The dipole moment μ_y of methyl acrylate from energy bounds alone

Methyl acrylate, C₄H₆O₂, has the SMILES C=CC(=O)OC, whose order numbers its heavy atoms. Its heavy atoms are held planar, with these (x, y, z) in Å and their images under x → −x: C1 (0, 0.03, −2.51), C2 (0, −0.58, −1.32), C3 (0, 0.21, −0.06), O4 (0, 1.42, 0.02), O5 (0, −0.62, 1.01), C6 (0, 0.04, 2.29), H on C1 (0, 1.12, −2.57), H on C1 (0, −0.52, −3.44), H on C6 (0.89, 0.66, 2.40), H on C6 (0, −0.76, 3.03). The other hydrogens lie on the outer bisectors, with C–H = 1.09 Å. π means odd in x. Ĥ is the Coulomb Hamiltonian of 8 π electrons (38 more are frozen) in 7 orbitals: π₁² π₂² π₃² π₄² of Hartree–Fock (RHF) in cc-pVDZ, and the 3 virtual π combinations closest to the STO-3G space. Its rounded integrals define a finite-basis problem, not the continuum one. Energies are in mEh, with totals counted from E(RHF) = −304.702 Eh. The Fock levels are π₁ −665 (39% on O5), π₂ −551 (26% on O4), π₃ −458 (49% on O5), π₄ −390 (47% on C2), π₅ 191 (37% on C1), π₆ 364 and π₇ 633 (52% on H). Percentages are uncertified weights of orbitals on atoms (all H together) and, below, of vectors in excitations i → a of the RHF determinant (only the largest are listed).

ψ is the lowest of 490 ¹A′ states (in Cs), and A is the dipole moment μ_y, Σqy over all charges q, about the centre of nuclear charge (in D). Operators are projected on these states. Enclose ⟨A⟩ in ψ from the concavity of the lowest energy of Ĥ + λA, using a sharp floor under the second level and these trial states, found anew at each λ in fixed orbitals: Ritz vectors in the Hartree–Fock determinant's Krylov spaces. Bounds are rounded outwards. Widths are taken from the printed bounds; other table entries, intermediate steps and diagnostics use unrounded values.

As exceptions, the worked example's bounds on ⟨A⟩, its δ, each λ* and ratios quoted in the text come from the printed numbers. The Ritz bound U is rounded up, and Temple's L down.

Shell by shell, RHF gives 1.047 (frozen electrons) + 2×0.611 (π₁) − 2×2.212 (π₂) − 2×0.757 (π₃) + 2×1.044 (π₄) ≈ −1.58. A's spectrum lies between A₋ = −18.4 and A₊ = 16. With ψ as a trial state, the lowest ¹A′ level of Ĥ + λ(A + 1.6) obeys E₀(λ) ≤ E₀(0) + λ(⟨A⟩ + 1.6). So ⟨A⟩ is enclosed by a Ritz bound U ≥ E₀(0) and Temple's L = E − σ²/(β − E) ≤ E₀(±λ), where E and σ are a trial state's mean energy and spread. β is the second level (at λ = 0, 44% π₃ → π₅) rounded down, and is proved by an untimed Cholesky factorization after lifting the lowest state. λ is in mEh per D.

Krylov 4 (4 functions) has U = −55.16. At λ = 5, L = −54.411 − 23.621²/(332 + 54.411) ≈ −55.86, so ⟨A⟩ ≥ −1.6 + (−55.86 + 55.16)/5 ≈ −1.8. At λ = −5, L = −57.666 − 27.405²/(324 + 57.666) ≈ −59.64, so ⟨A⟩ ≤ −1.6 + (−55.16 + 59.64)/5 ≈ −0.7.
λ | E | σ | β | L | ⟨A⟩
−20 | −75.60 | 38.5 | 281 | −79.77 | ≤ −0.3
−10 | −61.92 | 30.8 | 312 | −64.46 | ≤ −0.6
−5 | −57.67 | 27.4 | 324 | −59.64 | ≤ −0.7
−2 | −55.95 | 25.7 | 329 | −57.68 | ≤ −0.3
−1 | −55.52 | 25.3 | 330 | −57.18 | ≤ 0.5
0 | −55.16 | 24.8 | 331 | −56.77 | –
1 | −54.87 | 24.5 | 332 | −56.43 | ≥ −2.9
2 | −54.65 | 24.2 | 332 | −56.17 | ≥ −2.2
5 | −54.41 | 23.6 | 332 | −55.86 | ≥ −1.8
10 | −55.41 | 24.2 | 325 | −56.95 | ≥ −1.8
20 | −62.63 | 30.8 | 297 | −65.28 | ≥ −2.2

Summed over excited states, the uncertified curvature −E₀″(0) is χ = 2×1.89²/387 (44% π₃ → π₅) + 2×1.65²/463 (21% π₃ → π₅) + 2×2.55²/538 (46% π₂ → π₅) + 2×1.64²/813 (82% π₃ → π₇) + … ≈ 0.0727. If the uncertainty δ = U − L(0) = 1.61 and χ stayed constant, ±λ would give a width of 2δ/λ + χλ, which is least, 0.97, at λ* = √(3.22/0.0727) ≈ 6.7. Of the actual 1.1, rounding aside, about 41% comes from the errors of L, 35% from curvature and the rest from the error of U. Upper bounds E cannot replace L: doing so at λ = ±0.5 would claim [−1.2921, −1.2571], and miss the true −1.2473.

For each trial space, trying round λ in a range set by λ*, the excitation gap and A's spread, and with the width in units of 0.336, the distance from RHF's −1.583 to the uncertified true −1.247:
trial | dimension | ms each | δ | λ* | best λ tried | lower | upper | width
RHF | 1 | <0.1 | 170 | 68 | ±20 | −13 | 11 | 71
Krylov 2 | 2 | 0.4 | 25 | 26 | ±20 | −3.5 | 1.5 | 15
Krylov 4 | 4 | 0.8 | 1.6 | 6.7 | ±5 | −1.8 | −0.7 | 3.3
Krylov 6 | 6 | 1 | 0.20 | 2.3 | ±2 | −1.42 | −1.06 | 1.1
Krylov 8 | 8 | 2 | 0.028 | 0.88 | ±1 | −1.32 | −1.18 | 0.42
Krylov 12 | 12 | 3 | 0.00011 | 0.055 | ±0.05 | −1.2515 | −1.2432 | 0.025

From Krylov 4 to Krylov 12, δ shrinks 15000-fold and the width 130-fold. The RHF value, −1.58314, is first excluded by Krylov 6, and Krylov 12 proves that correlation in this space raises ⟨A⟩ by 0.3316 to 0.3400 D. ⟨A⟩ is negative, as Krylov 4 is the first to prove. Of the uncertified shift, 0.336, changes of occupation (chiefly π₂ −0.026, π₃ −0.020, π₄ −0.071, π₅ +0.072 and π₆ +0.043) supply −0.033. The other 0.369 is off-diagonal, A_pq times the density matrix, with its largest terms from π₃–π₅ (2×1.69×0.0197 ≈ 0.067), π₁–π₃ (2×2.85×0.0101 ≈ 0.058) and π₂–π₅ (2×1.31×0.0212 ≈ 0.056).

Varying C2–C3 (moving its two sides rigidly), with new orbitals, Krylov 12 gives:
C2–C3 | RHF value | β − U | δ | λ | lower | upper
1.30 Å | −1.59 | 345 | 0.00037 | ±0.1 | −1.275 | −1.259
1.49 Å | −1.58 | 387 | 0.00011 | ±0.05 | −1.2515 | −1.2432
1.60 Å | −1.58 | 405 | 8.5×10⁻⁵ | ±0.05 | −1.2409 | −1.2338
1.80 Å | −1.58 | 427 | 6.4×10⁻⁵ | ±0.05 | −1.2270 | −1.2208

So ⟨A⟩ rises at each step from 1.30 Å to 1.80 Å.